Ground-state bootstrap of a soft mode with three components

On the whole of ℝ³, with ħ = 1, H = ½(p_x² + p_y² + p_z²) + V and
  V = −0.5(x² + y² + z²) + 0.25(x² + y² + z²)² + (x²y² + x²z² + y²z²) + 0.5xy.
Bound the ground energy E₀ on both sides.

Bounds, including derived ones, are rounded outwards (lower ones down, upper ones up). Widths, growth factors and percentages come from the printed numbers, and keep two significant digits.

Expanded, V = 0.25x⁴ + 1.5x²y² + 1.5x²z² + 0.25y⁴ + 1.5y²z² + 0.25z⁴ − 0.5x² + 0.5xy − 0.5y² − 0.5z². The ground state is invariant under z → −z, (x, y) → (−x, −y) and (x, y) → (y, x). The partial derivatives of V are
  V_x = x³ + 3xy² + 3xz² − x + 0.5y
  V_y = 3x²y + y³ + 3yz² + 0.5x − y
  V_z = 3x²z + 3y²z + z³ − z
Stationarity, ⟨[H, O]⟩ = 0, gives
  O = xp_x: ⟨p_x²⟩ = ⟨x⁴⟩ + 3⟨x²y²⟩ + 3⟨x²z²⟩ − ⟨x²⟩ + 0.5⟨xy⟩
  O = zp_z: ⟨p_z²⟩ = 3⟨x²z²⟩ + 3⟨y²z²⟩ + ⟨z⁴⟩ − ⟨z²⟩
So E₀ = ⟨ε⟩, with ε = 0.75x⁴ + 4.5x²y² + 4.5x²z² + 0.75y⁴ + 4.5y²z² + 0.75z⁴ − x² + xy − y² − z².

Every state has ⟨O†O⟩ ≥ 0, and the ground state also has ⟨O†[H, O]⟩ ≥ 0, as O cannot lower its energy. For O = ∂_x + W, with a polynomial W, these are ⟨P⟩ ≥ 0 and ⟨N⟩ ≥ 0, where
  P = xV_x + W² − W_x, N = ½V_xx − 2WV_x + 0.5|∇W|², and likewise in the other variables.

From below:
  O = ∂_x + 0.9x + 0.1y: P₁ = x⁴ + 3x²y² + 3x²z² − 0.19x² + 0.68xy + 0.01y² − 0.9
  O = ∂_y + 0.1x + 0.9y: P₂ = 3x²y² + y⁴ + 3y²z² + 0.01x² + 0.68xy − 0.19y² − 0.9
  O = ∂_z + 0.9z: P₃ = 3x²z² + 3y²z² + z⁴ − 0.19z² − 0.9
  ε − 0.5P₁ − 0.5P₂ − 0.5P₃ = 0.25x⁴ + 1.5x²y² + 1.5x²z² + 0.25y⁴ + 1.5y²z² + 0.25z⁴ − 0.91x² + 0.32xy − 0.91y² − 0.905z² + 1.35
This equals 0.46 + Σ vᵀGv, where the positive pivots of G's Gaussian elimination show that it is a sum of squares:
  v = (z², y², xy, x², 1), G = [0.25, 0.24, −0.085, 0.24, −0.4525; 0.24, 0.25, 0, 0.247, −0.455; −0.085, 0, 1.006, 0, 0.16; 0.24, 0.247, 0, 0.25, −0.455; −0.4525, −0.455, 0.16, −0.455, 0.89], pivots ≈ 0.25, 0.020, 0.64, 0.0053, 0.031
  v = (yz, xz), G = [1.02, 0.085; 0.085, 1.02], pivots ≈ 1.0, 1.0
Hence E₀ ≥ 0.46.

From above:
  O = ∂_x + 2.6x + 0.1y: N₄ = −5.2x⁴ − 0.2x³y − 15.6x²y² − 15.6x²z² − 0.6xy³ − 0.6xyz² + 6.7x² − 2.4xy + 1.4y² + 1.5z² + 2.885
  O = ∂_y + 0.1x + 2.6y: N₅ = −0.6x³y − 15.6x²y² − 0.2xy³ − 0.6xyz² − 5.2y⁴ − 15.6y²z² + 1.4x² − 2.4xy + 6.7y² + 1.5z² + 2.885
  O = ∂_z + 2.6z: N₆ = −15.6x²z² − 15.6y²z² − 5.2z⁴ + 1.5x² + 1.5y² + 6.7z² + 2.88
  −ε − 0.17N₄ − 0.17N₅ − 0.17N₆ = 0.134x⁴ + 0.136x³y + 0.804x²y² + 0.804x²z² + 0.136xy³ + 0.204xyz² + 0.134y⁴ + 0.804y²z² + 0.134z⁴ − 0.632x² − 0.184xy − 0.632y² − 0.649z² − 1.4705
This equals −2.3 + Σ vᵀGv:
  v = (z², y², xy, x², 1), G = [0.134, 0.13, 0.038, 0.13, −0.3245; 0.13, 0.134, 0.068, 0.128, −0.316; 0.038, 0.068, 0.548, 0.068, −0.092; 0.13, 0.128, 0.068, 0.134, −0.316; −0.3245, −0.316, −0.092, −0.316, 0.8295], pivots ≈ 0.13, 0.0079, 0.41, 0.0061, 0.043
  v = (yz, xz), G = [0.544, 0.064; 0.064, 0.544], pivots ≈ 0.54, 0.54
Hence E₀ ≤ 2.3.

Give weight 1 to x, y and z and weight 2 to each momentum. Both conditions, for all O up to a total weight, and stationarity, for products of two such O, form a semidefinite program in the moments. Its least and greatest ⟨H⟩ bound E₀, and its duals are checked exactly. The width between the bounds is relative to the zero-point energy, E₀ − min V ≈ 1.62.

constraints | free moments | lower | upper | width | seconds
⟨V⟩ with position moments only | 9 | −0.3126 | none | — | 0.04
weight 2, without ⟨O†[H, O]⟩ ≥ 0 | 9 | 0.51 | none | — | 0.04
weight 2 (13 operators) | 9 | 0.51 | 2.24 | 1.1 | 0.06
weight 3 (32 operators) | 22 | 1.299 | 1.43 | 0.081 | 0.1
weight 4 (71 operators) | 43 | 1.31001 | 1.3130 | 0.0018 | 0.6
weight 5 (140 operators) | 81 | 1.3101532 | 1.310168 | 9.1×10⁻⁶ | 3
weight 6 (259 operators) | 137 | 1.31015473 | 1.31015484 | 6.8×10⁻⁸ | 21

Trial states give E₀ ≤ 1.365 (Hartree product) and E₀ ≤ 1.31015475 (24 oscillator states a variable). The bootstrap's upper bound passes the first at weight 4.

With constraints left out at weight 4, each bound's distance from the opposite end of the best interval, [1.31015473, 1.31015475], grows by the factor in brackets:

restriction | lower | upper
momenta appear in no product | 1.290 (×140) | 2.14 (×290)
no O above weight 2 mixes variables | 0.82 (×3400) | 2.04 (×260)
⟨O†O⟩ only without momenta | 0.80 (×3500) | 1.60 (×100)
⟨O†[H, O]⟩ ≥ 0 only to weight 3, stationarity kept | 1.299 (×77) | 1.43 (×42)
no O of weight 4 acts on x or y | 1.3008 (×65) | 1.43 (×42)

The same constraints bound other means. The further columns are uncertified.

mean of | certified at weight 4 | a loose optimum at weight 2, without ⟨O†[H, O]⟩ ≥ 0 | Hartree product state
x² | [0.3689, 0.3719] | 0.60 | 0.35
z² | [0.3629, 0.3668] | 0.57 | 0.35
xy | [−0.0377, −0.0347] | −0.092 | 0 within 10⁻⁴
y²z² | [0.1147, 0.1158] | 0 within 10⁻⁴ | 0.12
x⁴ | [0.3922, 0.3988] | 1.03 | 0.34
p_x² | [0.7077, 0.7096] | 0.43 | 0.72

The covariance of x and y is in [−0.0377, −0.0347], so they are anticorrelated. A Gaussian with variances 0.34, 0.34 and 0.34 gives E₀ ≤ 1.3733, above the best upper bound by 3.9% of the zero-point energy. The harmonic approximation min V + ½Σω, with min V ≈ −0.313 and ω ≈ 1, 1.41, 1.73, gives 1.757, which is provably too high.